N-representability conditions along a potential curve: starting from one B–N π bond and one C–N σ bond of the molecule BN(C)C(C)C

We compare three geometries.
A. The molecule C₄H₁₂BN (SMILES BN(C)C(C)C, with its heavy atoms numbered from the left). Bond lengths in Å: B–N 1.38; N–C3 1.45.
B. The molecule C₄H₁₂BN, with its N–C3 bond stretched from 1.45 to 2.05 Å. Bond lengths in Å: B–N 1.38.
C. The molecule C₄H₁₂BN, with its N–C3 bond stretched from 1.45 to 3.60 Å. Bond lengths in Å: B–N 1.38.

We keep 4 electrons in 4 atom-centred combinations of RHF/6-31G orbitals, and freeze the other 44. They are 1 = sp(N→C3), 2 = sp(C3→N), 3 = p(B), 4 = p(N). At C, 2 = p(C3→N).

H = Σ h_pq E_pq + ½ Σ (pq|rs)(E_pq E_rs − δ_qr E_ps), where E_pq = a_p†a_q + b_p†b_q, and a and b annihilate up and down electrons. Our bounds are for this finite model, defined by these rounded integrals, with h_pq = h_qp, (pq|rs) = (qp|rs) = (rs|pq) and all others zero. All energies are in millihartree. H leaves out the nuclear repulsion and the frozen electrons' energy, which change with the geometry, so only the gaps can be compared between geometries. Each integral is given at A/B/C.
h11 = −2384/−2062/−2053, h22 = −1649/−1292/−966, h33 = −1012/−974/−934, h44 = −2079/−1920/−1879, h12 = −482/−159/−86, h13 = 1/0/−5, h14 = 0/0/4, h23 = 0/0/−1, h24 = 0/0/1, h34 = −115/−117/−112
(11|11) = 952/776/735, (11|22) = 514/359/223, (11|33) = 301/296/277, (11|44) = 704/645/615, (22|22) = 762/637/492, (22|33) = 220/187/147, (22|44) = 394/294/207, (33|33) = 488/488/487, (33|44) = 314/313/313, (44|44) = 697/700/701
(12|12) = 14/10/5, (13|13) = 1/2/2, (14|14) = 73/53/70, (24|24) = 6/2/7, (34|34) = 5/5/5
(11|12) = 6/−11/−8, (11|14) = 0/0/1, (11|24) = 0/0/1, (11|34) = −19/−15/−15, (22|12) = 18/−6/−10, (22|14) = 0/0/−1, (22|34) = −1/0/0, (33|12) = 0/0/−5, (33|13) = 0/0/−1, (33|14) = 0/0/1, (33|34) = −3/−4/−4, (44|12) = −5/−14/−7, (44|14) = 0/0/−1, (44|34) = −11/−12/−13
(12|34) = 2/2/1, (13|14) = −6/−4/−5, (13|23) = 0/1/0, (13|24) = 0/0/−1, (14|23) = 2/1/0, (14|24) = 7/1/10, (23|24) = 1/0/0

We want one set of conditions that bounds the energy E of the lowest singlet well at all three geometries. Which are needed where? The variational 2-RDM (two-electron reduced density matrix) lower bound, or bootstrap, is a semidefinite program. Its unknowns are the one- and two-body moments (expectation values), and it minimizes ⟨H⟩ under conditions that the true state meets. The moments that it finds, the minimizer, need not be those of any state. They can be taken real, and averaged over spin rotations and the changes of orbitals' signs that leave H unchanged. We start with the sum rules ⟨N⟩ = 4, ⟨E_pq N⟩ = 4⟨E_pq⟩ and ⟨S²⟩ = 0, and with ⟨O†O⟩ ≥ 0 for every O that removes two electrons (the P condition), adds two (Q) or moves one (G). At each step we try further conditions, going on to larger ones, up to a limit, if none gains much. We shortlist them by their results, and from that list keep the cheapest that lowers the largest gap at least nine tenths as much as the best.

For orbital 1, say, α1 = a1†a1, β1 = b1†b1, α1′ = 1 − α1, n1 = E11, q1 = n1 − 1, S1 is its spin, and s1 projects on single occupation. Numbers are computed in floating point unless they are called proved. Proved bounds are rounded outwards. Unproved energies and gains can be off by 1 in their last digit, as we round them so that they add up. Working uses the printed numbers, an expectation value given without working uses the unrounded moments, and a 0 may be a small number rounded.

The upper bounds come from trial states. Their main configurations are given as the number of electrons in each orbital, with their weights rounded down.
At A, the lowest singlet eigenvector is at −5827.198, with 1102 35.3%, 1111 20.8%, 2002 15.9%, 2011 12.3%, 0202 9.7%, 0211 4.2%.
At B, the lowest singlet eigenvector is at −4719.877, with 1102 40.1%, 1111 24.7%, 2002 12.7%, 2011 12.7%, 0202 5.9%, 0211 2.1%.
At C, the lowest singlet eigenvector is at −4565.018, with 1102 39.3%, 1111 19.7%, 2011 18.8%, 2002 18.0%, 0202 1.7%, 2020 1.0%.

Step 1. P, Q and G leave gaps of 0.930, 1.616 and 1.805.

We look at A. We show a few of the moments, rounded, in units of 10⁻⁵. We mostly pick ones that differ a lot from the trial state's, or that a test below depends on.
moment | meaning | trial state | minimizer
S1·S2 | spin correlation of sp(N→C3) and sp(C3→N) | −42648 | −42915
S1·S3 | spin correlation of sp(N→C3) and p(B) | −969 | −1127
S1·S4 | spin correlation of sp(N→C3) and p(N) | 913 | 1118
S2·S3 | spin correlation of sp(C3→N) and p(B) | 913 | 1100
S3·S4 | spin correlation of p(B) and p(N) | −28076 | −28419
E43 | an electron from p(B) to p(N) | 77631 | 77624
E41² | a pair from sp(N→C3) to p(N) | −786 | −1116
Against the trial state, the minimizer changes the terms of H that move no electrons by −1.20. Among the others, it saves most on moving a pair from sp(N→C3) to p(N) (−0.24).

To find the numbered tests, we scan thousands of simple inequalities at the minimizer, and pick a few that it breaks, favouring short ones with a large estimated gain.

Erdahl's T2 condition is ⟨O†O + OO†⟩ ≥ 0 for any sum O of products of a creator followed by two annihilators. The three-body terms cancel.
(1) This tests the amplitude for moving two electrons from sp(C3→N) to p(B) and p(N) with the T2 operators u = b1†a1a2, v = b2†a3a4 and w = b4†a2a4, writing (u,v) for ⟨u†v + vu†⟩.
(u,u) = ⟨α1β1′α2 + α1′β1α2′⟩ = ⟨β1 − α1β1 + α1α2 − β1α2⟩ = 57312 − 28697 + 7 − 28617 = 5
(v,v) = ⟨β2′α3α4 + β2α3′α4′⟩ = ⟨β2 − β2α3 − β2α4 + α3α4⟩ = 42693 − 7536 − 35158 + 1 = 0
(w,w) = ⟨α2α4β4′ + α2′α4′β4⟩ = ⟨β4 + α2α4 − α2β4 − α4β4⟩ = 79690 + 34417 − 35158 − 60749 = 18200
(u,v) = 0
(u,w) = ⟨a1†b4†b1a4⟩ = −746
(v,w) = ⟨−a3†b4†b2a2⟩ = 611
For O = 20u − 13v + w, (O,O) = 400(5) + 169(0) + 18200 − 520(0) + 40(−746) − 26(611) = −25526, which is impossible. The trial state gives 5672.

We look at B. The unit is now 10⁻⁴.
moment | meaning | trial state | minimizer
q2q4 | excess electrons in sp(C3→N) times excess electrons in p(N) | −613 | −562
S1·S4 | spin correlation of sp(N→C3) and p(N) | 164 | 188
S3·S4 | spin correlation of p(B) and p(N) | −2953 | −3025
E43 | an electron from p(B) to p(N) | 7861 | 7860
E41² | a pair from sp(N→C3) to p(N) | −76 | −119
Against the trial state, the minimizer changes the terms of H that move no electrons by −2.28. Among the others, it saves most on moving a pair from sp(N→C3) to p(N) (−0.23).

(2) This tests the amplitude for moving two electrons from sp(N→C3) and p(B) to sp(C3→N) and p(N) with the T2 operators u = a2†a3a4, v = b2†a3b4 and w = b1†a4b4.
(u,u) = ⟨α2′α3α4 + α2α3′α4′⟩ = ⟨α2 − α2α3 − α2α4 + α3α4⟩ = 4105 − 840 − 3261 + 0 = 4
(v,v) = ⟨β2′α3β4 + β2α3′β4′⟩ = ⟨β2 − β2α3 − β2β4 + α3β4⟩ = 4105 − 717 − 3261 + 2017 = 2144
(w,w) = ⟨β1′α4β4 + β1α4′β4′⟩ = ⟨β1 − β1α4 − β1β4 + α4β4⟩ = 5899 − 4440 − 4566 + 5808 = 2701
(u,v) = ⟨a2†b4†b2a4⟩ = 128
(u,w) = ⟨−a2†b4†b1a3⟩ = −74
(v,w) = ⟨−a4†b2†b1a3⟩ = −2082
For O = 16u − 2v − w, (O,O) = 256(4) + 4(2144) + 2701 − 64(128) − 32(−74) + 4(−2082) = −1851, which is impossible. The trial state gives 921. Mixing in 1851/2772 ≈ 67% of the trial state would repair it, so alone it can close at most that much of the gap.

We look at C.
moment | meaning | trial state | minimizer
q2 | excess electrons in p(C3→N) | −3581 | −3531
s2 | p(C3→N) singly occupied | 5976 | 6042
S2·S3 | spin correlation of p(C3→N) and p(B) | 144 | 181
S2·S4 | spin correlation of p(C3→N) and p(N) | −164 | −214
E41E42 | electrons from sp(N→C3) to p(N) and from p(C3→N) to p(N) | 37 | 2
Against the trial state, the minimizer changes the terms of H that move no electrons by −2.74. Among the others, it saves most on moving two electrons from sp(N→C3) and p(C3→N) to p(N) (−0.07), then two electrons from sp(N→C3) to p(B) and p(N) (−0.06), then a pair from sp(N→C3) to p(N) (−0.06).

(3) X = q1 + q2, the electrons in sp(N→C3) and p(C3→N) less 2, takes integer values, so X² ≥ X.
⟨X⟩ = ⟨q1 + q2⟩ = 3560 + (−3531) = 29
⟨X²⟩ = ⟨2 − s1 − s2 + 2 q1q2⟩ = 20000 − 6019 − 6042 + 2(−3966) = 7
⟨½X(X − 1)⟩ = ½(7) − ½(29) = −11, which is impossible. The trial state gives 5.9.

(4) X = α1 + α2 + β2 − 1 takes integer values, so X(X − 1) ≥ 0.
⟨½X(X − 1)⟩ = ⟨1 − α1 − α2 − β2 + α1α2 + α1β2 + α2β2⟩ = 10000 − 6780 − 3235 − 3235 + 17 + 3015 + 214 = −4, which is impossible. The trial state gives 2.4. So alone it can close at most 4/6.4 ≈ 62% of the gap.

T1 is like T2, but for products of three annihilators. T2′ extends T2 by letting each of its two squares add its own single annihilators, on any of the same orbitals, to O. Braces limit O to some orbitals. Three sets in braces give the orbitals for each of O's three factors. Doublet or quartet limits O to that spin. We can ask that a few orbitals have a positive reduced density matrix, with only the electron numbers and spins that the other orbitals can complete. Its higher moments are new unknowns, shared with any other condition on those orbitals.
A condition's cost is its number of Lagrange multipliers: one for an equation or inequality, and r(r + 1)/2 for each spin block with r rows, which makes 424 for P, Q and G. Its gain is the rise in the bound when we add it and solve again.
To search for good orbitals for a type of condition, we estimate the gains of many choices at one geometry, solve with up to three of the most promising, and list the best at that geometry. Other candidates may just take the orbitals of a numbered test. In all we solve with 24 conditions, and list 13.
condition | cost | gain at A | gain at B | gain at C | largest gap
(2) alone | 1 | 0.005 | 0.207 | 0.000 | 1.805
(4) alone | 1 | 0.000 | 0.041 | 0.069 | 1.736
T1 on {3,4} | 3 | 0.024 | 0.017 | 0.057 | 1.748
(2) with any coefficients | 6 | 0.119 | 0.213 | 0.013 | 1.792
quartet T2 on {1,2,4}†{3}{4} | 6 | 0.011 | 0.042 | 0.093 | 1.712
(3) for every choice of orbitals | 6 | 0.000 | 0.035 | 0.074 | 1.731
(4) for every choice of orbitals | 12 | 0.023 | 0.044 | 0.069 | 1.736
density matrix of {1,2} | 15 | 0.002 | 0.059 | 0.092 | 1.713
T1 on {3}{1,4}{3,4} | 16 | 0.143 | 0.139 | 0.167 | 1.638
(1) for every choice of orbitals | 24 | 0.303 | 0.181 | 0.000 | 1.805
T1 on {1,3,4} | 37 | 0.231 | 0.319 | 0.346 | 1.459
quartet T2 on {1,2}†{1,3,4}{2,3,4} | 78 | 0.698 | 0.993 | 0.865 | 0.940
T2′ on {1,2} | 81 | 0.000 | 0.000 | 0.000 | 1.805
We keep quartet T2 on {1,2}†{1,3,4}{2,3,4}, and the gaps become 0.232, 0.623 and 0.940.

Step 2. The largest gap is at C.
moment | meaning | trial state | minimizer
s3 | p(B) singly occupied | 3913 | 3964
s4 | p(N) singly occupied | 3913 | 3964
S3·S4 | spin correlation of p(B) and p(N) | −2916 | −2955
E31 | an electron from sp(N→C3) to p(B) | 247 | 295
E41² | a pair from sp(N→C3) to p(N) | −34 | −43

We solve with 19 conditions, and list 9.
condition | cost | gain at A | gain at B | gain at C | largest gap
T1 on {1,2,3} | 37 | 0.029 | 0.000 | 0.010 | 0.930
density matrix of {1,2,4} | 78 | 0.144 | 0.358 | 0.439 | 0.501
quartet T2 on {1,2,3,4}†{2,4}{3,4} | 78 | 0.084 | 0.064 | 0.053 | 0.887
T2′ on {1,2} | 81 | 0.000 | 0.000 | 0.000 | 0.940
T2 on {1,2,4}†{3}{1,4} | 99 | 0.076 | 0.058 | 0.000 | 0.940
T2 on {1,2,3}†{3}{1,4} | 99 | 0.029 | 0.009 | 0.012 | 0.928
quartet T2 on {1,2,4}†{1,3,4}{2,3,4} | 171 | 0.121 | 0.122 | 0.125 | 0.815
all of T1 | 220 | 0.152 | 0.180 | 0.159 | 0.781
T2 on {2,3,4}†{3,4}{1,2,3,4} | 786 | 0.143 | 0.215 | 0.249 | 0.691
We keep the density matrix of {1,2,4}, and the gaps become 0.088, 0.265 and 0.501.

Step 3. The largest gap is at C.
moment | meaning | trial state | minimizer
s3 | p(B) singly occupied | 3913 | 3955
s4 | p(N) singly occupied | 3913 | 3956
S3·S4 | spin correlation of p(B) and p(N) | −2916 | −2948
E31 | an electron from sp(N→C3) to p(B) | 247 | 282
E42 | an electron from p(C3→N) to p(N) | −246 | −276

We solve with 5 conditions, and list 3.
condition | cost | gain at A | gain at B | gain at C | largest gap
T2 on {1,2} | 39 | 0.000 | 0.000 | 0.000 | 0.501
density matrices of {1,3,4} and {2,3,4} | 156 | 0.086 | 0.254 | 0.491 | 0.011
all of T1 | 220 | 0.062 | 0.083 | 0.092 | 0.409
We keep the density matrices of {1,3,4} and {2,3,4}, and the gaps become 0.002, 0.011 and 0.010.

The non-parallelity error, the largest gap less the smallest, has gone from 0.875 to 0.009. For comparison, P, Q and G would leave 0.080, 0.443 and 0.781 with all of T1 at a cost of 220, or 0.010, 0.085 and 0.011 with all of T2′ at a cost of 2928.

For the conditions that we kept, the Lagrange multipliers write H as a constant plus terms with nonnegative expectation values (a sum-of-squares certificate, too long to print). Rounding them and the trial states, checking in exact arithmetic and rounding the result outwards proves −5827.201 ≤ E(A) ≤ −5827.198, −4719.888 ≤ E(B) ≤ −4719.876 and −4565.028 ≤ E(C) ≤ −4565.017.
Evaluating the certificate in the trial state shows where the remaining gap at B is, rounded so as to add up: 0.005 in P and 0.006 in Q. The other conditions have under 0.001 each.